Electron capture from N⁶⁺ (n = 3) into Al¹²⁺ (n = 5)

An electron in ℝ³ has H = −½Δ − 13/r_A − 7/r_B in atomic units, with A and B fixed R apart. In ξ = (r_A+r_B)/R and η = (r_B−r_A)/R, the level 5fπ of AlN¹⁹⁺ has axial angular momentum m = 1, one node in ξ and 2 nodes in η, and 6gπ has one more in η (the names are those of the united atom). How close do their energies E come for 5 ≤ R ≤ 8?

Bounds are rounded outwards (lower ones down, upper ones up). Percentages and the tables' bounds on the gap come from the printed numbers.

A's n = 5 parabolic state with n₁ = 1, n₂ = 2 has E ≈ −169/50 − 7/R − 105/(26R²) + 1575/(169R³), and B's n = 3 state with n₂ = 0 has E ≈ −49/18 − 13/R + 117/(14R²) + 117/(49R³). To order 1/R these uncertified curves meet at 6/(148/225) = 9.12, and with all their terms at 6.46. Their combinations have 2 + 0 = 2 or 3 nodes in η.

With E = −2p²/R², 2r_Ar_B(H−E) is the sum of X = −∂(ξ²−1)∂ + 1/(ξ²−1) + p²(ξ²−1) − 20Rξ on ξ > 1 and Y = −∂(1−η²)∂ + 1/(1−η²) + p²(1−η²) − 6Rη on |η| < 1. Both levels use X's second eigenvalue α, with Y's third or fourth β. Those never coincide, so 5fπ and 6gπ can't cross. As α + β grows with p and vanishes at a level, the level is above a trial energy exactly when α + β > 0 there. On Laguerre and Legendre series, X and Y are diagonal plus a sum of squares. Dropping the squares beyond a cut gives exact floors under α and β, and zeroing the coefficients beyond it gives ceilings.
At R = 6.667 and p = 10, 5fπ has α ≤ −73.157 and β ≤ 73.136, so α + β ≤ −0.021, and 6gπ has α ≥ −73.16 and β ≥ 73.18, so α + β ≥ 0.02. In Y, 100.0(1−η²) − 40.00η crests at η = −0.20 with the value 104.0, 30.9 above 5fπ's β ≈ 73.1, so the electron has to tunnel from B to A.

At 6.667, cuts at N Laguerre and L Legendre terms give:
N | L | 5fπ | 6gπ | apart by at least | time
3 | 7 | [−7.16, −4.48] | [−6.71, −3.95] | overlap | 10 ms
3 | 9 | [−4.91, −4.49] | [−4.81, −4.31] | overlap | 10 ms
3 | 11 | [−4.72, −4.49] | [−4.54, −4.46] | overlap | 10 ms
4 | 13 | [−4.513, −4.499] | [−4.500, −4.497] | overlap | 10 ms
4 | 15 | [−4.50112, −4.50055] | [−4.49883, −4.49829] | 0.00172 | 20 ms
5 | 17 | [−4.50064, −4.50063] | [−4.49838, −4.49836] | 0.00225 | 10 ms

From 5 to 8 the two trade places. The last column has each one's probability (uncertified) of being on B's side of the crest in Y's potential.
R | 5fπ | 6gπ | gap ≤ | on B
5 | [−5.04, −5.03] | [−4.91, −4.90] | 0.14 | 0.97, 0.04
6.62 | [−4.5115, −4.5114] | [−4.5076, −4.5075] | 0.0040 | 0.89, 0.11
6.65 | [−4.5044, −4.5043] | [−4.5019, −4.5018] | 0.0026 | 0.70, 0.30
6.667 | [−4.500631, −4.500630] | [−4.498370, −4.498369] | 0.00227 | 0.47, 0.53
6.68 | [−4.4980, −4.4979] | [−4.4956, −4.4955] | 0.0025 | 0.29, 0.71
6.72 | [−4.4906, −4.4905] | [−4.4863, −4.4862] | 0.0044 | 0.06, 0.94
8 | [−4.305, −4.304] | [−4.224, −4.223] | 0.082 | <0.01, >0.99

A table says nothing between its rows, but the product RE falls as R grows, by the virial theorem. So on a stretch [x, y] the gap is at least (y × 6gπ's floor at y − x × 5fπ's ceiling at x)/y. For instance,
on [7.85, 8], (7.85×4.322 − 8×4.224)/8 ≥ 0.0169;
on [7.72, 7.85], (7.72×4.339 − 7.85×4.251)/7.85 ≥ 0.0161;
on [7.61, 7.72], (7.61×4.354 − 7.72×4.275)/7.72 ≥ 0.0169;
on [6.668, 6.6693], (6.668×4.50042 − 6.6693×4.49788)/6.6693 ≥ 0.00166;
on [6.6667, 6.668], (6.6667×4.50069 − 6.668×4.49816)/6.668 ≥ 0.00165;
on [6.6654, 6.6667], (6.6654×4.50097 − 6.6667×4.49844)/6.6667 ≥ 0.00165;
on [5.02, 5.18], (5.02×5.02 − 5.18×4.85)/5.18 ≥ 0.0149;
on [5, 5.02], (5×5.03 − 5.02×4.9)/5.02 ≥ 0.109.
115 stretches prove a gap of at least 0.00150, 199 stretches (4.6 s) prove 0.00210, and 384 stretches (8.6 s) prove 0.00223. So the least gap is in [0.00223, 0.00227], which fixes it to 1.8%; its top end is 0.083% of N⁶⁺'s n = 3 binding energy.

The slopes of the two series differ by 6/R² − 24.8/R³ + 20.8/R⁴ = 0.0618 at R = 6.67. With that, Landau–Zener theory (no bound) gives even odds of capture in one passage at the radial speed π(0.00227)²/(2 ln 2 × 0.0618) = 0.00019.